Barta's bound for the XY model on an 11-site fragment of the face-centred cubic lattice

For 11 spins 1/2, H = Σ (−SᵢˣSⱼˣ − SᵢʸSⱼʸ) over 22 bonds: 1–3, 1–4, 1–5, 1–6, 2–3, 2–8, 2–9, 3–4, 3–5, 3–8, 3–9, 4–6, 4–9, 5–6, 5–10, 6–7, 6–10, 6–11, 7–10, 7–11, 8–9, 10–11. Bound the lowest energy E with total Sᶻ = 1/2, and the step from E to the lowest energy with Sᶻ = 3/2.

Bounds are rounded outwards (lower ones down, upper ones up) unless marked “about”, and the stars' minima are rounded down. Errors and the step's range come from the printed bounds.

Every exchange element is −1/2, though the graph has odd loops, so E ≥ min Hψ/ψ for any ψ > 0 on the 462 configurations with 5 spins down. If a counts antiparallel bonds, ψ = 1 has Hψ/ψ = −0.5a. As a is at most 16 and averages 22×2×5×6/(11×10) = 12, −8 ≤ E ≤ −6.000.

Take ψ = tᵃ with t = 1.11. Exchanging an antiparallel bond's spins adds −½t^(the change in a) to the diagonal energy. The worst configuration at each a:
a | configurations | down spins of the worst | Hψ/ψ
16 | 1 | {1,3,6,9,10} | −½(8t⁻¹ + 2t⁻² + 6t⁻⁴) ≥ −6.392
15 | 20 | {1,2,6,9,10} | −½(t + 3 + 5t⁻¹ + 6t⁻²) ≥ −6.743
14 | 82 | {1,2,6,8,10} | −½(4t + 3 + 4t⁻¹ + 3t⁻²) ≥ −6.740
13 | 100 | {2,4,6,9,10} | −½(3t² + 2t + 4 + 4t⁻¹) ≥ −6.760
12 | 106 | {1,2,3,5,7} | −½(6t² + 2t + 2 + 2t⁻¹) ≥ −6.708
11 | 76 | {1,4,6,7,9} | −½(t⁴ + 4t² + 4t + 2) ≥ −6.444
10 | 30 | {2,3,5,8,10} | −½(2t⁴ + 3t² + 4t + 1) ≥ −6.087
9 | 20 | {2,7,8,9,10} | −½(t⁴ + 3t³ + 3t² + 1 + t⁻¹) ≥ −5.610
8 | 13 | {1,3,4,5,6} | −½(2t⁴ + 4t³ + 2t²) ≥ −5.486
7 | 8 | {1,2,3,4,9} | −½(t⁶ + 2t⁴ + t² + 2t + 1) ≥ −4.680
6 | 4 | {2,3,5,8,9} | −½(4t⁴ + t² + 1) ≥ −4.153
4 | 2 | {2,3,4,8,9} | −½(2t⁶ + t⁴ + t²) ≥ −3.246
So E ≥ −6.760. Raising t worsens the row a = 13, and lowering it a = 15. Numerically, those values of a hold 26% and 9.4% of the true state's weight.

For comparison, a star of d bonds with Sᶻ = m has its lowest level at −Δ/4 − ½√((d+1)²/4 + (Δ² − 1)m²) if |m| ≤ (d − 1)/2, where Δ = 0 is the zz coupling. Its polarized states, at Δd/4, lie higher. H is half the sum of the stars of 3, 4 and 6 bonds around every site, with the minima −4/4, −½√(2.5² − 1×0.5²) and −½√(3.5² − 1×0.5²), so E ≥ ½(−4×1 − 5×1.225 − 2×1.733) = −6.7955.

The eigenvector certifies −6.34248 ≤ E ≤ −6.34247. Barta's and Rayleigh's bounds, each optimized, with parameters counted after symmetry and errors relative to that upper end:
  tᵃ (1 parameter): −6.755 (6.5%) and −6.267 (1.2%)
  a factor per bond and site (13 parameters): −6.512 (2.7%) and −6.329 (0.21%)
  + pairs at distance 2 (19 parameters): −6.386 (0.69%) and −6.34193 (0.0085%)
  + all pairs (20 parameters): −6.386 (0.69%) and −6.34193 (0.0085%)
Rayleigh's best t is about 1.179, and at its unrounded value Barta's bound is about −7.2.

With 4 spins down, such functions give [−5.962, −5.92716]. So by them alone the step lies between −5.962 + 6.34193 = 0.37993 and −5.92716 + 6.386 = 0.45884. That sector's eigenvector certifies [−5.92747, −5.92746], and the two eigenvectors narrow the difference to [0.415, 0.41502].